Chiral XY chain in the potential 0.2(1 − cos x)

An infinite classical chain has planar spins at angles xᵢ, and H = Σ [W(xᵢ₊₁ − xᵢ) + V(xᵢ)], with W(d) = 1 − cos(d − a) and V(x) = 0.2(1 − cos x). Bound the least energy per site, E₀, over all configurations and mean twists, for a = 45°, 70°, 90°, 105°, 135° and 155°.

Bounds are rounded outwards (lower ones down, upper ones up). Gaps come from the printed bounds.

Give the link from x to y the energy W(y − x) + (V(x) + V(y))/2 + u(y) − u(x). For any bounded u the last two terms telescope, so the cheapest link bounds E₀ from below. The symmetry (x, y) → (−y, −x) allows an odd u, so take u = Σ bₘ sin mx, with m = 1 to n. A linear program chooses the bₘ, and interval arithmetic on a refined grid, with a bound on the curvature between its points, proves each minimum. By periodicity only |y − x − a| ≤ π matters.

For a = 45°, the trial state, from a search of periodic ones, has 17 relaxed values of x (not listed) and repeats 720° further on, a mean step of 42.4°. It gives E₀ ≤ 0.18229, while states with mean steps of 51.4° and 60° lie 5.9% and 23% higher (such comparisons use unrounded energies, and omit rivals with periods over 7 sites, which can lie closer or slightly lower). With u = 0 a cheapest link runs from about −21° to 21°, and changes sin x by 0.72, which a chain cannot do on average. Percentages are relative to the upper bound.

n | bₘ | lower bound | gap
0 | – | 0.0145 | 92%
1 | 0.24 | 0.1651 | 9.4%
2 | 0.2450, 0.0125 | 0.17987 | 1.3%
3 | 0.24480, 0.01274, 0.00134 | 0.18181 | 0.26%
5 | not listed | 0.18226 | 0.016%

For a = 70°, the trial state has 31 relaxed values of x (not listed) and repeats 2160° further on, a mean step of 69.7°. It gives E₀ ≤ 0.19237, while states with mean steps of 72° and 60° lie 0.52% and 6.6% higher. With u = 0 a cheapest link runs from about −33° to 33°, and changes sin x by 1.1.

n | bₘ | lower bound | gap
0 | – | 0.0345 | 82%
1 | 0.143 | 0.18456 | 4.1%
2 | 0.1431, 0.0041 | 0.19206 | 0.16%
3 | 0.1430, 0.0041, 0.0001 | 0.19227 | 0.052%

For a = 90°, the trial state takes x = 41.1°, 130.8°, 229.2°, 318.9° and repeats 360° further on, a mean step of 90°. It gives E₀ ≤ 0.19499, while states with mean steps of 102.9° and 72° lie 13% and 24% higher. With u = 0 a cheapest link runs from about −43° to 43°, and changes sin x by 1.4.

n | bₘ | lower bound | gap
0 | – | 0.0561 | 71%
1 | 0.1 | 0.18999 | 2.6%
2 | 0.1000, 0.0025 | 0.19494 | 0.026%

For a = 105°, the trial state has 24 relaxed values of x (not listed) and repeats 2520° further on, a mean step of 105°. It gives E₀ ≤ 0.19603, while states with mean steps of 102.9° and 90° lie 0.30% and 17% higher. With u = 0 a cheapest link runs from about −50° to 50°, and changes sin x by 1.5.

n | bₘ | lower bound | gap
0 | – | 0.0751 | 62%
1 | 0.0767 | 0.19200 | 2.1%
2 | 0.0767, 0.0021 | 0.19591 | 0.061%

For a = 135°, the trial state takes x = −1.9°, 130.3°, 271.3°, 400.8°, 537.8°, 675.3°, 804.7°, 945.5° and repeats 1080° further on, a mean step of 135°. It gives E₀ ≤ 0.19707, while states with mean steps of 144° and 120° lie 6.3% and 17% higher. With u = 0 a cheapest link runs from about −65° to 65°, and changes sin x by 1.8.

n | bₘ | lower bound | gap
0 | – | 0.1192 | 40%
1 | 0.0414 | 0.19410 | 1.5%
2 | 0.0413, 0.0020 | 0.19687 | 0.10%

For a = 155°, the trial state takes x = −0.5°, 152.1°, 310.1°, 459.2°, 619.8°, 769°, 926.8° and repeats 1080° further on, a mean step of 154.3°. It gives E₀ ≤ 0.19744, while states with mean steps of 144° and 180° lie 9.2% and 46% higher. With u = 0 a cheapest link runs from about −75° to 75°, and changes sin x by 1.9.

n | bₘ | lower bound | gap
0 | – | 0.1519 | 23%
1 | 0.0222 | 0.19469 | 1.4%
2 | 0.022, 0.003 | 0.19703 | 0.21%
3 | 0.0220, 0.0031, 0.0002 | 0.19731 | 0.066%

The lower bounds took 3 s.